Driven two-mode Jaynes–Cummings model with a Kerr term: lowest level of a sector

A doublet (σz = ±1, σ₊ = σ₋† = |↑⟩⟨↓|) couples to untruncated oscillators a and b. In units of a's quantum,
H = a†a + b†b + 2.5σz + 0.02a†²a² + 0.2(abσ₊ + a†b†σ₋) + (σ₊ + σ₋).
Enclose the lowest energy E among the states that H connects to |0,0,↓⟩ (no quanta in a, none in b).

Bounds are rounded outwards (lower ones down, upper ones up). Gaps, misses and percentage errors come from the printed numbers.

abσ₊ annihilates |0,0,↓⟩, and σ₊ and a†b†σ₋ alternately generate |0,0,↓⟩, |0,0,↑⟩, |1,1,↓⟩, |1,1,↑⟩, |2,2,↓⟩, …. In this chain d(n) = ⟨n|H|n⟩ and β(n) = ⟨n−1|H|n⟩², counting sites from 0.
|j,j,↓⟩: d(2j) = j + j − 2.5 + 0.02j(j−1) = 0.02j² + 1.98j − 2.5, β(2j) = 0.04j².
|j,j,↑⟩: d(2j+1) = j + j + 2.5 + 0.02j(j−1) = 0.02j² + 1.98j + 2.5, β(2j+1) = 1.
Thus d = −2.5, 2.5, −0.5, 4.5, 1.54, 6.54, 3.62, 8.62, … and β = 0, 1, 0.04, 1, 0.16, 1, 0.36, 1, ….

For any weight q > 0, a link can lower the energy by at most qψ(n)² + (β/q)ψ(n−1)², by a completed square. So H ≥ diag R, with R(n) = d(n) − q(n) − β(n+1)/q(n+1) and q(0) = 0. The weights q(2j) = j and q(2j+1) = 5 give
R(2j) = 0.02j² + 1.98j − 2.5 − j − 0.2 = 0.02j² + 0.98j − 2.7,
R(2j+1) = 0.02j² + 1.98j + 2.5 − 5 − 0.04(j+1) = 0.02j² + 1.94j − 2.54.
So R = −2.7, −2.54, −1.7, −0.58, −0.66, … and E ≥ R(0) = −2.7.

Now keep sites 0 to 3 exact. For the tail, q(2j) = 2j and q(2j+1) = 6.25 give
R(2j) = 0.02j² + 1.98j − 2.5 − 2j − 0.16 = 0.02j² − 0.02j − 2.66,
R(2j+1) = 0.02j² + 1.98j + 2.5 − 6.25 − 0.02(j+1) = 0.02j² + 1.96j − 3.77.
Beyond site 3, R(n) ≥ R(4) = −2.62 ≥ x = −2.6934, so there the pivots of H − x, eliminated inwards by p(n) = d(n) − x − β(n+1)/p(n+1), are at least q(n). From q(4) = 4, rounding down:
p(3): 7.1934 − 0.16/4 → 7.1534
p(2): 2.1934 − 1/7.1534 → 2.0536
p(1): 5.1934 − 0.04/2.0536 → 5.1739
p(0): 0.1934 − 1/5.1739 → 0.0001
All are positive, so E ≥ −2.6934. The state ψ = (100, −19, 2) has Σψ² = 10365 and Σdψ² = −25000 + 902.5 − 2 = −24099.5, and the links subtract 2(1900√1 + 38√0.04) ≥ 3815.2, so ⟨H⟩ ≤ (−24099.5 − 3815.2)/10365 ≤ −2.6931.

The coupling lowers the level by S = d(0) − E ≈ 0.193. Each row is a separate certificate, whose pivots keep more digits than the worked ones.
last site kept | lower (pivots) | upper (chain cut there) | gap/S | time
1 | −2.69331 | −2.69258 | 0.0038 | 3 ms
2 | −2.693289 | −2.693236 | 2.7e-4 | 4 ms
3 | −2.69328145 | −2.69328118 | 1.4e-6 | 3 ms
4 | −2.693281441 | −2.693281430 | 5.7e-8 | 3 ms

The bound −2.7 misses by 3.5% of S, of which 91.0% is ⟨R⟩ − R(0) and 9.0% the dropped squares. Uncertified, ⟨a†a⟩ ≈ 3.48e-4, ⟨b†b⟩ ≈ 3.48e-4 and ⟨σz⟩ ≈ −0.928.

Second-order perturbation theory about site 0 gives −2.5 − 1/5 ≈ −2.7000, which is too low by 3.5% of S. Fourth order adds (1/5²)(1/5 − 0.04/2) ≈ 0.0072, and the sum, −2.6928, is too high by 0.25% of S.

With the couplings scaled by λ, new round weights, and the miss and S taken from each row's upper bound:
λ | bound from the least R | E | its miss/S
0.25 | −2.5125000 | [−2.5124721, −2.5124720] | 0.22%
0.5 | −2.550000 | [−2.549559, −2.549558] | 0.89%
1.5 | −2.9500 | [−2.9186, −2.9185] | 7.5%
2 | −3.3000 | [−3.2097, −3.2096] | 13%
3 | −3.94000 | [−3.93345, −3.93344] | 0.46%